A bulk donor with uniaxial chiral spin–orbit coupling, in a Zeeman field

In effective atomic units, H = ½p² + 0.4(σ_xp_x + σ_yp_y) + 0.2σ_zp_z − 0.2σ_z − 1/r, with Pauli matrices σ. Enclose E, the lowest level with J_z = L_z + σ_z/2 = 3/2, in the 3D continuum.

Bounds, including intermediate ones, are rounded outwards (lower ones down, upper ones up). Gaps and percentages come from the printed numbers.

Without the attraction, H₀ has the lowest band ½p² − √((0.4p_x)² + (0.4p_y)² + (0.2p_z − 0.2)²). At its minimum the spin lies along the field, and the energy is E₀ = −0.2²/2 − 0.2 = −0.22.

Absorbing the coupling into a matrix gauge field costs at most (0.04 + 0.16 + 0.16)/2, so the diamagnetic inequality gives E ≥ −0.5 − 0.18 − 0.2 = −0.88. Giving 0.3p² to the attraction puts its lowest level in this sector, n = 2, at −0.125/0.6. Then the band of H₀ − 0.3p² starts at −0.4²/0.8 − 0.4·0.2²/0.24 = −4/15. Together, E ≥ −0.4750. From above, the trial function r e^(−λr) with nℓ, m, spin = 2p, 1, ↑ has ⟨H⟩ = 0.5λ² − 0.5λ − 0.2, and λ = 0.5 gives E ≤ −0.325.

To prove E ≥ ε, show that H − ε has no negative eigenvalue. For a share t of the kinetic energy, write H − ε = [t(p² + λ²)/2 − 1/r] + W. The bracket is diagonal in the Sturmians, which are Coulomb functions with the common exponent λ and ⟨1/r⟩ = 1, here times i^ℓ. Its entries are tλn − 1, with n = radial nodes + ℓ + 1, so only the first few are negative. If W ≥ 0, then W ≥ WP(PWP)⁻¹PW for any projector P (Aronszajn), and with P on a few Sturmians that leaves a finite matrix. For one function φ, with w = ⟨s, Wφ⟩ on each Sturmian s, the determinant changes sign, so that one negative eigenvalue is lifted, if ⟨φ, Wφ⟩ + Σw²/(tλn − 1) < 0. Sturmians left out of a table have w = 0.

Take t = 0.563, λ = 0.8 and ε = −0.439. Then the band of H₀ − 0.2815p² starts at −0.4²/0.874 − 0.437·0.2²/0.24 ≥ −0.25590. That is at least ε + tλ²/2 = −0.25884, so W ≥ 0. For the single Sturmian φ with nℓ, m, spin = 2p, 1, ↑,
  Wφ = [0.6992/r + 0.119 + 0.4(σ_xp_x + σ_yp_y) + 0.2σ_zp_z − 0.2σ_z]φ.
The table has each operator's element between s and φ at λ = 1. By scaling, w is their sum with the weights 0.119/0.8 = 0.14875, 0.4, 0.2 and −0.2/0.8 = −0.25, plus 0.6992 for s = φ.
s (nℓ, m, spin) | overlap | σ_xp_x + σ_yp_y | σ_zp_z | σ_z | w | tλn − 1 | w²/(tλn − 1)
2p, 1, ↑ | 2 | 0 | 0 | 2 | 0.4967 | −0.0992 | −2.487
3p, 1, ↑ | −1 | 0 | 0 | −1 | 0.1013 | 0.3512 | 0.02922
3d, 2, ↓ | 0 | −2 | 0 | 0 | −0.8000 | 0.3512 | 1.822
3d, 1, ↑ | 0 | 0 | 1 | 0 | 0.2000 | 0.3512 | 0.1139
The last column and ⟨φ, Wφ⟩ = 0.4967 add up to −0.025 < 0. That lifts the bracket's only negative entry, so E ≥ −0.439.

A mixture φ = Σ c·s does better, at t = 0.52, λ = 0.8 and ε = −0.416. Then the band of H₀ − 0.26p² starts at −0.4²/0.96 − 0.48·0.2²/0.24 = −37/150. That covers ε + tλ²/2 = −0.2496. With ⟨X⟩ for ⟨s, Xφ⟩ at λ = 0.8,
  w = ⟨s, Wφ⟩ = 0.384·n·c + 0.096⟨1⟩ + 0.4⟨σ_xp_x + σ_yp_y⟩ + 0.2⟨σ_zp_z⟩ − 0.2⟨σ_z⟩.
s (nℓ, m, spin) | c | ⟨1⟩ | ⟨σ_xp_x + σ_yp_y⟩ | ⟨σ_zp_z⟩ | ⟨σ_z⟩ | w | tλn − 1 | w²/(tλn − 1)
2p, 1, ↑ | 20 | 53.75 | −12.00 | −3.000 | 53.75 | 4.370 | −0.168 | −113.7
3p, 1, ↑ | −3 | −36.25 | 0 | 0 | −36.25 | 0.3140 | 0.248 | 0.40
3d, 2, ↓ | 6 | 22.50 | −40.00 | 0 | −22.50 | −2.428 | 0.248 | 23.77
3d, 1, ↑ | −3 | −11.25 | 0 | 20.00 | −11.25 | 1.714 | 0.248 | 11.85
4p, 1, ↑ | 0 | 5.929 | 3.795 | 0.9487 | 5.929 | 1.091 | 0.664 | 1.793
4d, 2, ↓ | 0 | −9.1856 | 7.3485 | 0 | 9.1856 | 0.2205 | 0.664 | 0.073
4d, 1, ↑ | 0 | 4.593 | 0 | −3.674 | 4.593 | −1.212 | 0.664 | 2.212
4f, 2, ↓ | 0 | 0 | 7.348 | −7.348 | 0 | 1.470 | 0.664 | 3.254
4f, 1, ↑ | 0 | 0 | 4.648 | −4.648 | 0 | 0.9296 | 0.664 | 1.301
Here Σ cw = 66.75 and the last column sums to −69.05. Their total is negative, so E ≥ −0.416.

Now P takes all Sturmians with n ≤ N. The upper bound is Rayleigh–Ritz's in the same shells, with its own λ, and both are checked in interval arithmetic.
N | functions | λ | t | lower | upper | gap/binding | seconds, given λ
2 | 1 | 0.8 | 0.563 | −0.438 | −0.325 | 0.59 | 0.01
3 | 4 | 0.8 | 0.52 | −0.4141 | −0.4076 | 0.034 | 0.009
4 | 9 | 0.8 | 0.517 | −0.41189 | −0.41107 | 0.0043 | 0.01
6 | 25 | 0.8 | 0.516 | −0.4116095 | −0.4116045 | 2.6e-5 | 0.01
8 | 49 | 0.8 | 0.51 | −0.411607974 | −0.411607945 | 1.5e-7 | 0.01
The binding energy obeys 0.191607945 ≤ E₀ − E ≤ 0.191607974, and relative gaps use its lower end. The earlier lower bounds fall short of the best upper one by 244% (diamagnetic inequality), 33% (shared kinetic energy), 14% (one-function projection) and 2.3% (mixture).

Perturbation theory from −1/8 adds −0.2 at first order, and −0.34 (ℓ = 2) at second order. Its total, −0.665, is below the best lower bound by 132% of the binding energy.

Keeping only the lowest angular momenta, at N = 6 and the same λ, with t searched afresh:
max ℓ | its weight in ψ at N = 8 (uncertified) | lower | upper
1 | 0.8034 | −0.438 | −0.324
2 | 0.1913 | −0.4136 | −0.4094
3 | 0.0045 | −0.411690 | −0.41137
4 | 7.3e-4 | −0.411620 | −0.411589

The best Ritz function's moments (uncertified), with the first trial's in brackets, are ⟨1/r⟩ ≈ 0.332 (0.250), ⟨r⟩ ≈ 3.66 (5.00), ⟨σ_xp_x + σ_yp_y⟩ ≈ −0.389 (0), ⟨σ_zp_z⟩ ≈ −0.134 (0) and ⟨σ_z⟩ ≈ 0.773 (1.00).

Other levels, bounded the same way:
sector | level | lower | upper | level − E ≥ | ≤
J_z = 1/2 | 1 | −0.80925 | −0.80924 | −0.39765 | −0.39763
J_z = −1/2 | 1 | −0.57072 | −0.57071 | −0.15912 | −0.15910
J_z = −3/2 | 1 | −0.34172 | −0.34171 | 0.06988 | 0.06990

Varying the Zeeman field:
Zeeman field | E₀ | binding at least | at most
0 | −0.08 | 0.21948 | 0.21949
0.1 | −73/600 | 0.22084 | 0.22087
0.2 | −0.22 | 0.19160 | 0.19161
0.4 | −0.42 | 0.16340 | 0.16341
0.8 | −0.82 | 0.14498 | 0.14500
So the binding energy isn't monotonic in it.